Density-matrix conditions for a C₁₀H₁₀ non-Kekulé diradical with one square in the Pariser–Parr–Pople model

The molecule is C₁₀H₁₀, with the SMILES [CH2]C(=C)C1=CC(C([CH2])=C)=C1. Its 10 carbons, numbered in that order, have one π orbital each, and the 10 bonds are 1–2–3, 4–5–6–7–8, 2–4, 4–10, 6–10 and 7–9. The Hamiltonian is H = −t Σ hᵢⱼ + U Σ nᵢ↑nᵢ↓ + Σ Vᵢⱼ(nᵢ − 1)(nⱼ − 1), where hᵢⱼ = Σσ (c†ᵢσ cⱼσ + h.c.) hops along a bond. Here t = 2.4 eV and U = 11.13 eV. The geometry is idealized as flat, with bonds of 1.4 Å, regular rings, radial bonds from the rings and 120° angles in the chains; 1–2–4–5 and 5–6–7–9 are trans. The last sum has each pair of atoms once. At r Å apart, Vᵢⱼ is the Mataga–Nishimoto form U/(1 + Ur/14.4) rounded to 0.01 eV, which at the shortest distances gives 5.35 eV at 1.40 Å, 4.40 eV at 1.98 Å and 3.87 eV at 2.425 Å.

We bound E₀, the lowest energy of this finite lattice model with 10 π electrons and any spin, by minimizing ⟨H⟩ under conditions that every two-electron density matrix obeys. The dual solutions are verified in interval arithmetic.

Bounds are rounded outwards (lower ones down, upper ones up). Gaps, gains and their percentages come from the printed numbers.

The Hückel levels are ±5.660, ±4.157, ±2.878 and 0 (four times) eV, so 10 free electrons leave an open shell, with four in the four orbitals at 0 eV. The best determinant found, with Sᶻ = 1, gives E₀ ≤ −14.844 eV and a Lanczos vector of spin 1 over 63,504 determinants gives E₀ ≤ −15.945 eV, a correlation energy of 1.101 eV.

Averaged over spin rotations and the four permutations of the atoms that preserve H, the one- and two-electron density matrices have 737 distinct entries, which fix ⟨H⟩ and are tied by ⟨Σnᵢ⟩ = 10 and ⟨c†c(Σnᵢ − 10)⟩ = 0. Condition D asks for ⟨A†A⟩ ≥ 0 for every combination A of products cc, which gives blocks of 55 singlet and 45 triplet pairs. Alone, it lets all 45 electron pairs take the ground state of two electrons with the one-body terms divided by 9, after the products of charges are expanded. That energy is at least −5.6659 eV for a singlet and −5.6657 eV for a triplet, so E₀ ≥ 159.55 + 45×(−5.6659) = −95.4155 eV. This puts 5.18 electrons in one orbital.

Q does the same for c†c†, and G for c†c less a constant, with 100 charge and 100 spin operators. T1 and T2 ask for ⟨A†A + AA†⟩ ≥ 0 with A made of ccc or of c†cc, in which three-electron terms cancel; T2 has 1000 spin-½ and 450 spin-3/2 operators. Symmetry splits the blocks further.

conditions | largest block | seconds | E₀ ≥ | gap/correlation energy
DQ | 20 | 0.9 | −40.661 | 2245%
DG | 30 | 3.4 | −16.637 | 63%
DQG | 30 | 4.1 | −16.515 | 52%
DQG + T1 | 88 | 17 | −16.186 | 22%
DQG + T2 terms within a bond | 30 | 4.4 | −16.515 | 52%
DQG + T2 terms on any two atoms | 82 | 6.4 | −16.333 | 35%
DQG + T1 + T2 | 268 | 140 | −16.101 | 14%

The optima found violate the missing conditions by these lowest eigenvalues, for A with a unit vector of coefficients over distinct products of spin orbitals.

optimum | Q (singlet, triplet) | G (charge, spin) | T1 (spin ½, 3/2) | T2 (spin ½, 3/2)
D | −4.0, −4.0 | −20, −21 | −4.0, −4.0 | −21, −21
DQ | imposed | −4.0, −2.7 | −0.50, −0.50 | −4.0, −2.7
DG | −0.058, −0.0038 | imposed | −0.065, −0.035 | −0.094, −0.046
DQG | imposed | imposed | −0.044, −0.037 | −0.063, −0.048
DQG + T1 | imposed | imposed | imposed | −0.043, −0.048

A most violated T2 operator at the DQG optimum has 0.6%, 73.7% and 25.7% of its weight on one, two and three atoms. Of the 0.414 eV that T1 and T2 gain together, T1 alone brings 79% and T2 within bonds 0%. Taking one block out of DQG lowers its unrounded bound (in eV) by 19.112 for G's charge block, 0.642 for G's spin block, 0.122 for D's singlets and 0.122 for Q's singlets, and by under 0.001 for D's triplets or Q's triplets. Some of the uncertified optimal moments compare with the symmetry-averaged trial state's as follows.

moment | DQ | DQG | all five | trial state
⟨n₁↑n₁↓⟩ | 0.000 | 0.077 | 0.081 | 0.083
⟨n₂↑n₂↓⟩ | 0.000 | 0.160 | 0.166 | 0.169
⟨n₄↑n₄↓⟩ | 0.000 | 0.124 | 0.133 | 0.138
⟨n₅↑n₅↓⟩ | 0.000 | 0.096 | 0.100 | 0.103
⟨h₁₂⟩ | 0.000 | 1.115 | 1.115 | 1.126
⟨h₂₄⟩ | 0.000 | 0.803 | 0.791 | 0.768
⟨h₄₅⟩ | 0.000 | 0.869 | 0.867 | 0.872
⟨S₁·S₂⟩ | 0.000 | −0.309 | −0.286 | −0.283
⟨S₂·S₄⟩ | 0.000 | −0.168 | −0.146 | −0.132
⟨S₄·S₅⟩ | 0.000 | −0.267 | −0.289 | −0.285
natural occupation 4 | 1.000 | 1.014 | 1.007 | 1.005
natural occupation 5 | 1.000 | 1.000 | 1.000 | 1.000
natural occupation 6 | 1.000 | 1.000 | 1.000 | 1.000
natural occupation 7 | 1.000 | 0.986 | 0.992 | 0.995

As the electron number N varies, the first three rungs give these lower bounds.

N | best determinant | trial spin | E₀ ≤ | DQ | DG | DQG | last gap/correlation energy
8 | −15.337 | 0 | −16.891 | −30.064 | −17.693 | −17.599 | 46%
9 | −16.711 | 1/2 | −17.993 | −37.615 | −19.330 | −19.154 | 91%
10 | −14.844 | 1 | −15.945 | −40.661 | −16.637 | −16.515 | 52%
11 | −5.581 | 1/2 | −6.863 | −26.485 | −8.988 | −8.024 | 91%
12 | 6.923 | 0 | 5.369 | −7.804 | 3.055 | 4.661 | 46%